Casimir inequalities for the spin-(1, ½) Heisenberg zigzag ladder with unequal legs

Each cell n ∈ ℤ has spins aₙ and bₙ of lengths 1 and ½ (ħ = 1), and

H = Σₙ [2 (aₙ·bₙ + bₙ·aₙ₊₁) + 3 aₙ·aₙ₊₁ + bₙ·bₙ₊₁].

Bound the ground-state energy per cell, e, in exact rationals by adding angular momenta.

Bounds and percentage ranges are rounded outwards (lower ends down, upper ends up), but a fraction's decimal after ≈ is rounded to the nearest. The gap and percentages come from the printed bounds.

Averaged over n, let x = ⟨aₙ·bₙ + bₙ·aₙ₊₁⟩/2, y = ⟨aₙ·aₙ₊₁⟩ and z = ⟨bₙ·bₙ₊₁⟩, so that e = 4x + 3y + z. A block here is two groups of spins, with one coupling inside each and one between them. The pairs in a group of total length A add up to [A(A + 1) − Σs(s + 1)]/2, and groups of lengths A ≥ B have a scalar product in [−B(A + 1), AB]. A block's lowest level, averaged over its images under the lattice's symmetries, is a linear inequality on the means, and a linear program combines these.

Single bonds give x ≥ −1, y ≥ −2 and z ≥ −3/4, so e ≥ −4 − 6 − 3/4 = −43/4 = −10.75.

Blocks of three spins:
- (a₁ + b₁ + a₂)² ≥ 3/4 (spin ½ or more) puts its three pairs' sum at or above (3/4 − 2×2 − 3/4)/2, so 2x + y ≥ −2 (the last optimum had −4).
- a₂·(a₁ + a₃) ≥ −1×(2 + 1), so y ≥ −3/2 (was −2).
- b₂·(b₁ + b₃) ≥ −½×(1 + 1), so z ≥ −1/2 (was −3/4).
Then e = 2(2x + y) + y + z ≥ −4 − 3/2 − 1/2 = −6. An optimal point is x = −1/4, y = −3/2, z = −1/2. Such blocks of four, five or six gain nothing in x, y and z alone.

Bring in the uncoupled p = ⟨aₙ·bₙ₊₁ + bₙ·aₙ₊₂⟩/2 and q = ⟨aₙ·aₙ₊₂⟩, which must cancel in the end:
- With a₁ + b₁ + b₂ + a₃ of length 0, 1, 2 or 3, 3 a₂·(a₁ + b₁ + b₂ + a₃) + a₁·b₁ + a₁·b₂ + a₁·a₃ + b₁·b₂ + b₁·a₃ + b₂·a₃ is at least 0 − 11/4 = −11/4, −6 − 7/4 = −31/4, −9 + 1/4 = −35/4 or −12 + 13/4 = −35/4, so 8x + 6y + z + 2p + q ≥ −35/4.
- With b₁ + b₂ of length 0 or 1, −a₁·(b₁ + b₂) + b₁·b₂ is at least 0 − 3/4 = −3/4 or −1 + 1/4 = −3/4, so −x + z − p ≥ −3/4.
- With a₁ + b₁ of length ½ or 3/2, −3 a₃·(a₁ + b₁) + 2 a₁·b₁ is at least −3/2 − 2 = −7/2 or −9/2 + 1 = −7/2, so 2x − 3p − 3q ≥ −7/2.
- a₁·b₂ ≤ ½×1, so p ≤ 1/2.
Then e = (1/2)(8x + 6y + z + 2p + q) + (1/3)(−x + z − p) + (1/6)(2x − 3p − 3q) + (1/6)z − (1/6)p ≥ −35/8 − 1/4 − 7/12 − 1/12 − 1/12 = −43/8 = −5.375. An optimal point is x = −1/4, y = −31/24, z = −1/2, p = 1/2, q = 1/2.

All two-group blocks of up to six among seven consecutive spins (ordered a₁, b₁, a₂, …), with 9 unknowns, give e ≥ −149/28 ≈ −5.3214 from 7 inequalities, a separate certificate that is not printed. The uncoupled p and q were picked with hindsight, by trying subsets of the means in this program's certificate.

From above, take products of blocks in which two groups at full length are coupled to their least total spin. The projection theorem gives the moments, and a bond between blocks has their product. Periods of 1, 2, 3 and 4 cells were searched.
- Single spins, repeated every two cells: point a₁, b₂ up and b₁, a₂ down. Then x = (−2×1/2 + 2×1/2)/4 = 0, y = −1 and z = −1/4, so e ≤ −13/4 = −3.25.
- Pairs, repeated every two cells: couple b₁ with b₂ to a singlet, so that ⟨b₁·b₂⟩ = −3/4; point a₁ up and a₂ down. Then x = 0, y = −1 and z = (−3/4 + 0)/2 = −3/8, so e ≤ −27/8 = −3.375.
- Up to four spins, repeated every two cells: couple a₁ + b₂ (spin 3/2) with b₁ + a₂ (spin 3/2) to a singlet, so that, for example, ⟨a₁·a₂⟩ = −5/3, ⟨b₁·b₂⟩ = −5/12 and ⟨a₁·b₁⟩ = −5/6. Then x = (−2×5/6 + 1/2 + 0)/4 = −7/24, y = (−5/3 + 0)/2 = −5/6 and z = (−5/12 + 0)/2 = −5/24, so e ≤ −31/8 = −3.875.

Numerically, weighted clusters of 10 spins certify e ≥ −4.990 (1 s for the best cluster tried), and a matrix-product state of bond dimension 32 certifies e ≤ −4.846 (1 s). The gap between the rational bounds −149/28 (from all two-group blocks) and −31/8 is 1.45, about 30% of |e| ≈ 4.846. By the numerical bounds, the rational lower bound's own error is 22 to 33% of that gap.

The matrix-product state has x = −0.1213, y = −1.3253, z = −0.3852, p = 0.1774 and q = 0.6461 (uncertified). Its excess over −43/8, which includes its own error, is the sum of each inequality's slack times its multiplier:

inequality | slack | multiplier | product
8x + 6y + z + 2p + q ≥ −35/4 | 0.4435 | 1/2 | 0.2218
−x + z − p ≥ −3/4 | 0.3087 | 1/3 | 0.1029
2x − 3p − 3q ≥ −7/2 | 0.7869 | 1/6 | 0.1312
z ≥ −1/2 | 0.1148 | 1/6 | 0.0191
p ≤ 1/2 | 0.3226 | 1/6 | 0.0538

These products, from the rounded means, add up to 0.5288.